Bounds on the magnetization curve of the spin-1/2 Heisenberg antiferromagnet on the star lattice with centred triangles, J = (1, 1, 1)

Spins 1/2 sit on the infinite star lattice with centred triangles. Its 2D cell has eight sites (A1 to A6, B1, B2), and A6(0,−1) is A6 shifted by (0,−1) cells. Each cell's 15 bonds form three symmetry classes:
class 1, J₁ = 1: A1–A2, A1–A3, A2–A3, A4–A5, A4–A6, A5–A6 (making triangles)
class 2, J₂ = 1: A1–A6(0,−1), A2–A4, A3–A5(−1,0) (making dimers)
class 3, J₃ = 1: A1–B1, A2–B1, A3–B1, A4–B2, A5–B2, A6–B2 (spokes, making three-arm stars)
H = Σ J Sᵢ·Sⱼ − h Σ Sᶻᵢ counts each bond once, with ħ = 1. Bound the ground-state energy per site e at every h ≥ 0, and the field h* at which all spins become polarized.

Decimal bounds and ranges are rounded outwards (lower ends down, upper ends up). Gaps and the trial energy's size come from the rounded bounds.

Let c₁, c₂, c₃ be the mean of ⟨S·S⟩ over each class, and m that of ⟨Sᶻ⟩, which by site letter is m = (3/4)m(A) + (1/4)m(B). Then e = (3/4)c₁ + (3/8)c₂ + (3/4)c₃ − hm. A piece with total spin T has Tᶻ ≤ T, so any rising line under its levels, plotted against T, is an operator inequality in Tᶻ. Averaged over the piece's symmetry copies, it holds for these means in any state. S₁, S₂, … are a piece's spins as listed, and a sum of spins shares its letter with its quantum number.

The bond A1–A2 has levels −3/4, 1/4 at T = 0, 1, so c₁ ≥ max[−3/4, 2m(A) − 3/4].
The bond A1–A6(0,−1) likewise gives c₂ ≥ max[−3/4, 2m(A) − 3/4].
The bond A1–B1 likewise gives c₃ ≥ max[−3/4, m(A) + m(B) − 3/4].
(a) On the tetrahedron {A1, A2, A3, B1}, T = S₁+S₂+S₃+S₄ gives S₁·S₂ + S₁·S₃ + S₁·S₄ + S₂·S₃ + S₂·S₄ + S₃·S₄ = (1/2)T(T+1) − 3/2. Its lowest level for each T is −3/2, −1/2, 3/2 at T = 0, 1, 2, and Tᶻ averages to 3m(A) + m(B). So
  3c₁ + 3c₃ ≥ max[−3/2, 3m(A) + m(B) − 3/2, 6m(A) + 2m(B) − 5/2].

Minimizing e under these, with c₁ ≤ 1/4, c₂ ≤ 1/4, c₃ ≤ 1/4, |m(A)| ≤ 1/2 and |m(B)| ≤ 1/2, gives a broken line:
h | optimal c₁, c₂, c₃ | optimal m(A), m(B) | e ≥
0 to 1 | 1/4, −3/4, −3/4 | 0, 0 | −21/32
1 to 2 | −1/12, −3/4, −1/4 | 0, 1/2 | −17/32 − (1/8)h
2 to 3 | −1/12, −5/12, −1/12 | 1/6, 1/2 | −9/32 − (1/4)h
above 3 | 1/4, 1/4, 1/4 | 1/2, 1/2 | 15/32 − (1/2)h
As e is concave in h, and its slope is at least −1/2, only the corners need proof, each by a positive combination of the inequalities:
  h = 0: e = (3/8)c₂ + (3/4)(c₁ + c₃) ≥ −9/32 − 3/8 = −21/32
  h = 1: e = (3/8)c₂ + (1/4)(3c₁ + 3c₃ − 3m(A) − m(B)) ≥ −9/32 − 3/8 = −21/32
  h = 2: e = (1/4)(−m(B)) + (3/8)(c₂ − 2m(A)) + (1/4)(3c₁ + 3c₃ − 3m(A) − m(B)) ≥ −1/8 − 9/32 − 3/8 = −25/32
  h = 3: e = (1/4)(−m(B)) + (3/8)(c₂ − 2m(A)) + (1/4)(3c₁ + 3c₃ − 6m(A) − 2m(B)) ≥ −1/8 − 9/32 − 5/8 = −33/32

Trial states give upper bounds. In the cone state the spins have azimuth 0° at A1, 0° at A2, 180° at A3, 180° at A4, 0° at A5, 180° at A6, 180° at B1, 0° at B2 in every cell, and one polar angle θ. So e ≤ −(7/32) sin²θ + (15/32) cos²θ − (1/2)h cos θ, which is least at cos θ = (4/11)h, up to 1.
State 1 has each class-2 bond at its lowest level with T = Tᶻ = 0, and the other spins up: c₁ = 0, c₂ = −3/4, c₃ = 0 and m = 1/8, so e ≤ −9/32 − (1/8)h.
State 2 has each class-1 triangle at its lowest level with T = Tᶻ = 1/2, shared equally by its sites, and the other spins up: c₁ = −1/4, c₂ = 1/36, c₃ = 1/12 and m = 1/4, so e ≤ −11/96 − (1/4)h.
State 3 has all spins up: c₁ = 1/4, c₂ = 1/4, c₃ = 1/4 and m = 1/2, so e ≤ 15/32 − (1/2)h.

The pieces are added one at a time below. Gaps are relative to 0.281, the size of the trial energy at h = 0. The last column is what the inequalities allow once e is at most the trial energy, before that is rounded.
h | e ≥ from bonds | with (a) | e ≤ | gap | m over its saturated value
0 | −1.407 | −0.657 | −0.281 (state 1) | 134% | ≤ 0.50
0.5 | −1.407 | −0.657 | −0.343 (state 1) | 112% | ≤ 0.55
1 | −1.407 | −0.657 | −0.406 (state 1) | 89% | ≤ 0.63
1.5 | −1.407 | −0.719 | −0.489 (state 2) | 82% | ≤ 0.73
2 | −1.407 | −0.782 | −0.614 (state 2) | 60% | ≤ 0.84
2.5 | −1.407 | −0.907 | −0.786 (cone) | 43% | 0.17 to 0.98

Above h = 3 the lower bound equals the polarized state's energy, so h* ≤ 3. The cone is lower than that state up to h = 11/4. Small tilts εu, with u = 0, −1, 1, 1, −1, 0, 0, 0 on A1, A2, A3, A4, A5, A6, B1, B2, do better. As Σ(uᵢ − uⱼ)² is 12, 8 and 4 by class, they change a cell's energy by ε²/2 times hΣSᵢuᵢ² − ΣJSᵢSⱼ(uᵢ − uⱼ)² = 2h − 6, which is negative for h < 3. So h* = 3 exactly.